A copper complex with 7 nuclei, in a field

An electron spin 1/2 has H = 300 Sᶻ + Σ A S·I (model values, MHz) with 2 × ¹⁴N (I = 1, A = −8), 4 × ¹H (I = 1/2, A = −15) and 1 × ⁶³Cu (I = 3/2, A = −20). Bound the lowest energy E at M = Sᶻ + Σ Iᶻ = −2, 0 and 3.

Bounds are rounded outwards (lower ones down, upper ones up), and the pieces' minima and the coefficients in Hψ/ψ are rounded down. Gains and percentages come from the printed bounds.

A star of bonds has no sign problem, so by Perron–Frobenius each group's total spin K is maximal in the lowest state, K = (2, 2, 3/2). Give each a piece A S·K + βSᶻ − μm, with m = Sᶻ + Kᶻ. These sum to H − μM if Σβ = 300 + 2μ, and then E ≥ μM + the sum of their minima. Their lower Breit–Rabi levels are −A/4 − μm − ½√(A²(K+½)² + 2Aβm + β²), or AK/2 ± β/2 − μm in the stretched states m = ±(K+½). With μ = 0, β = (0, 300, 0) gives E ≥ −8.000 − 165.000 − 15.000 = −188 at every M.

Barta's bound is E ≥ min Hψ/ψ for any ψ > 0, with the off-diagonal elements made negative. View a group as 2K qubits with n up, and take ψ = Π zⁿ. To the diagonal energy, flip-flops add −Σ|A|z(2K − n)/2 with the electron up, and −Σ|A|n/(2z) with it down.

M = −2. The basis state Sᶻ = −1/2, Kᶻ = (2, −2, −3/2) gives E ≤ −(300 − 8×2 + 15×2 + 20×3/2)/2 = −172. With μ = 4.125 the minima are:
  A = −8, β = 242, at m = 3/2: 2 − 6.1875 − ½√(20² − 5808 + 242²) ≥ −119.466
  A = −15, β = 41, at m = −5/2 (stretched): −15 − 20.5 + 10.3125 ≥ −25.188
  A = −20, β = 25.25, at m = −2 (stretched): −15 − 12.625 + 8.25 ≥ −19.375
So E ≥ −119.466 − 25.188 − 19.375 − 8.25 = −172.279. With z = (16.92, 2.007, 1.604), Hψ/ψ is at least:
  electron up, Σn = 3: −191.05 + 63.68n₁ + 7.552n₂ + 6.04n₃, least at (0, 0, 3): −172.93
  electron down, Σn = 4: −188 + 3.763n₁ + 3.763n₂ + 3.765n₃, least at (4, 0, 0): −172.948
So E ≥ −172.948 by Barta. Diagonalizing 24 states certifies [−172.27726, −172.27725], with ⟨Kᶻ⟩ ≈ (1.96, −1.98, −1.49).

M = 0. The basis state Sᶻ = −1/2, Kᶻ = (2, 0, −3/2) gives E ≤ −(300 − 8×2 + 20×3/2)/2 = −157. With μ = 6.7 the minima are:
  A = −8, β = 92, at m = 3/2: 2 − 10.05 − ½√(20² − 2208 + 92²) ≥ −48.843
  A = −15, β = 153.4, at m = −1/2: 3.75 + 3.35 − ½√(37.5² + 2301 + 153.4²) ≥ −75.421
  A = −20, β = 68, at m = −2 (stretched): −15 − 34 + 13.4 ≥ −35.600
So E ≥ −48.843 − 75.421 − 35.600 = −159.864. With z = (12, 7.1, 2.8), Hψ/ψ is at least:
  electron up, Σn = 5: −301 + 44n₁ + 45.75n₂ + 18n₃, least at (2, 0, 3): −159
  electron down, Σn = 6: −188 + 3.666n₁ + 6.443n₂ + 6.428n₃, least at (4, 0, 2): −160.48
So E ≥ −160.48 by Barta. Diagonalizing 32 states certifies [−158.8451, −158.8450], with ⟨Kᶻ⟩ ≈ (1.95, −0.17, −1.29).

M = 3. The basis state Sᶻ = −1/2, Kᶻ = (2, 2, −1/2) gives E ≤ −(300 − 8×2 − 15×2 + 20×1/2)/2 = −132. With μ = 8.8 the minima are:
  A = −8, β = 71, at m = 3/2: 2 − 13.2 − ½√(20² − 1704 + 71²) ≥ −41.766
  A = −15, β = 132, at m = 3/2: 3.75 − 13.2 − ½√(37.5² − 5940 + 132²) ≥ −66.218
  A = −20, β = 114.6, at m = −1: 5 + 8.8 − ½√(40² + 4584 + 114.6²) ≥ −55.694
So E ≥ −41.766 − 66.218 − 55.694 + 26.4 = −137.278. With z = (21.69, 12.04, 9.277), Hψ/ψ is at least:
  electron up, Σn = 8: −798.55 + 82.76n₁ + 82.8n₂ + 82.77n₃, least at (4, 1, 3): −136.4
  electron down, Σn = 9: −188 + 3.815n₁ + 6.877n₂ + 8.922n₃, least at (4, 4, 1): −136.31
So E ≥ −136.4 by Barta. Diagonalizing 16 states certifies [−134.8389, −134.8388], with ⟨Kᶻ⟩ ≈ (1.98, 1.73, −0.23).

Each bound's distance from the upper end of E's enclosure, relative to that end's gain below the basis state. The last two bounds optimize a log ψ that is quadratic in the n's:
M | gain | pieces | Barta | quadratic, lower | quadratic, upper
−2 | 0.27725 | 0.63% | 242% | −172.27734 (0.032%) | −172.27722 (0.011%)
0 | 1.845 | 55% | 89% | −159.08 (13%) | −158.8401 (0.27%)
3 | 2.8388 | 86% | 55% | −135.06 (7.8%) | −134.8326 (0.22%)